Is there a complete gap above band 1 of a square lattice with plane group p4?

An atom in the infinite continuum has H = −∇² + V with

V = 0.8 (cos x + cos y) + 0.3 [cos(2x + y) + cos(x − 2y)].

Lengths are in units of a/2π and energies of (2πħ/a)²/2m, for a square of side a. Reciprocal vectors G = (h, j) have integer entries, and |G|² = h² + j². Bound Δ = min E₂(k) − max E₁(k), over the whole Brillouin zone of the primitive cell.

Bounds are rounded outwards (lower ones down, upper ones up), and squared distances are rounded up. Percentages and bounds on Δ come from the printed numbers, unless marked “before rounding” or “by slope”.

Term by term, V ≥ v = −(0.8×2 + 0.3×2) = −2.2. Treated as separate oscillators (uncertified), the wells give Δ ≈ 2.1.

well at (in units of π) | per primitive cell | V | curvatures κ | quanta √(2κ) | lowest level
(1, 1) | 1 | −2.20 | 2.30, 2.30 | 2.14, 2.14 | −0.06

Symmetry and time reversal leave 1/4 of the zone, a triangle with corners Γ = (0, 0), M = (1/2, 1/2) and M′ = (1/2, −1/2), where |k|² ≤ 1/2. Plane waves up to a cutoff give upper bounds. On the rest H(k) ≥ d(G) = (|G| − |k|max)² − 2.2. If every d exceeds 0.8, subtracting Σ V|G⟩⟨G|V/(d − 0.8) over them (Schur) gives a lower matrix, whose levels below 0.8 are lower bounds at every k. Where a coarse search puts the edges, the two matrices give:

G² up to | waves | least d | E₁ at M | E₂ at X = (1/2, 0)
2 | 9 | (√4 − 0.707)² − 2.2 ≈ −0.5 | ≤ −0.401, no lower bound | ≤ 0.372, no lower bound
5 | 21 | (√8 − 0.707)² − 2.2 ≈ 2.3 | [−0.546, −0.505] | [0.304, 0.324]
13 | 45 | (√16 − 0.707)² − 2.2 ≈ 8.6 | [−0.51858, −0.51829] | [0.31762, 0.31777]
29 | 97 | (√32 − 0.707)² − 2.2 ≈ 22.3 | [−0.518486, −0.518484] | [0.317670, 0.317671]

With 97 waves, the symmetry points and corners show that Δ ≤ 0.318 + 0.519 = 0.837:

k | levels for V = 0 | E₁ | E₂
Γ | 0, 1 (×4) | [−0.592, −0.591] | [0.738, 0.739]
X = (1/2, 0) | 1/4 (×2) | [−0.555, −0.554] | [0.317, 0.318]
M | 1/2 (×4) | [−0.519, −0.518] | [0.371, 0.372]

In between, use that H(k) − |k|² is affine in k. Cut the domain into six cells and freeze the lowest state of each centre. Its energy is at least E₁ and convex in k, so the corners prove E₁ ≤ −0.473:

corners | top Ritz value there
Γ, (1/4, 1/4), (1/2, 0) | −0.535, −0.534, −0.477
Γ, (1/2, 0), (1/4, −1/4) | −0.535, −0.477, −0.534
(1/4, −1/4), (1/2, −1/4), M′ | −0.514, −0.520, −0.473
(1/4, −1/4), (1/2, 0), (1/2, −1/4) | −0.516, −0.524, −0.521
(1/4, 1/4), (1/2, 1/4), (1/2, 0) | −0.516, −0.521, −0.524
(1/4, 1/4), M, (1/2, 1/4) | −0.514, −0.473, −0.520

For E₂, cut the domain afresh, and in each cell add to the lower matrix a large multiple of the projector on the centre's lowest state. That has rank one, so the least eigenvalue μ is still at most E₂. For any point c, μ − |k − c|² is concave in k, so its least value at the corners bounds the whole cell. With rounded entries this gives E₂ ≥ 0.251:

corners | μ there | c | squared distance to c | least difference
Γ, (1/4, 1/4), (1/2, 0) | 0.688, 0.451, 0.252 | (1/2, 0) | 0.250, 0.125, 0 | 0.252
Γ, (1/2, 0), (1/4, −1/4) | 0.687, 0.251, 0.452 | (1/2, 0) | 0.250, 0, 0.125 | 0.251
(1/4, −1/4), (1/2, −1/4), M′ | 0.426, 0.333, 0.330 | (0.5, −0.38) | 0.080, 0.017, 0.015 | 0.315
(1/4, −1/4), (1/2, 0), (1/2, −1/4) | 0.441, 0.308, 0.333 | (0.5, −0.07) | 0.095, 0.005, 0.033 | 0.300
(1/4, 1/4), (1/2, 1/4), (1/2, 0) | 0.442, 0.333, 0.308 | (0.5, 0.07) | 0.095, 0.033, 0.005 | 0.300
(1/4, 1/4), M, (1/2, 1/4) | 0.427, 0.330, 0.333 | (0.5, 0.38) | 0.080, 0.015, 0.017 | 0.315

Conversely, E₁ ≥ −0.51848516 at M and E₂ ≤ 0.31767013 at X = (1/2, 0), so Δ ≤ 0.83615529. The slack is the distance to that, as a share of its size. Now bisect the worst cell repeatedly, each half keeping its parent's bound if that is better. Here the corner values and distances aren't rounded. For comparison, the last column uses only that √(E + 2.2) has slope at most 1 in k, with at least as many cells.

cells | max E₁ ≤ | min E₂ ≥ | Δ ≥ | slack | time | Δ ≥, by slope
1 + 1 | −0.268 | −0.068 | 0.200 | 76% | 10 ms | −2.099
6 + 6 | −0.473 | 0.251 | 0.724 | 13% | 73 ms | −0.508
24 + 24 | −0.5166 | 0.3158 | 0.8324 | 0.45% | 0.3 s | 0.181
100 + 100 | −0.51848496 | 0.31767007 | 0.83615503 | 3.1×10⁻⁵% | 1.5 s | 0.572

So 0.83615503 ≤ Δ ≤ 0.83615529, and the gap is complete. Before rounding, the cutoff's uncertainty in the two levels behind the upper bound makes up nearly all of this interval. Discarding the cells whose bounds rule them out puts the maximum within 0.0079 of M and the minimum within 0.0007 of X = (1/2, 0), up to symmetry, so the gap is indirect. The oscillator estimate is about 2.5 times the gap.

The same proof at other depths gives:

V scaled by | max E₁ | min E₂ | Δ
0.25 | [0.285, 0.286] | [0.322, 0.326] | [0.036, 0.041]
0.5 | [0.041, 0.042] | [0.354, 0.357] | [0.312, 0.316]
0.75 | [−0.227, −0.226] | [0.350, 0.352] | [0.576, 0.579]
1 | [−0.51848516, −0.51848496] | [0.31767007, 0.31767013] | [0.83615503, 0.83615529]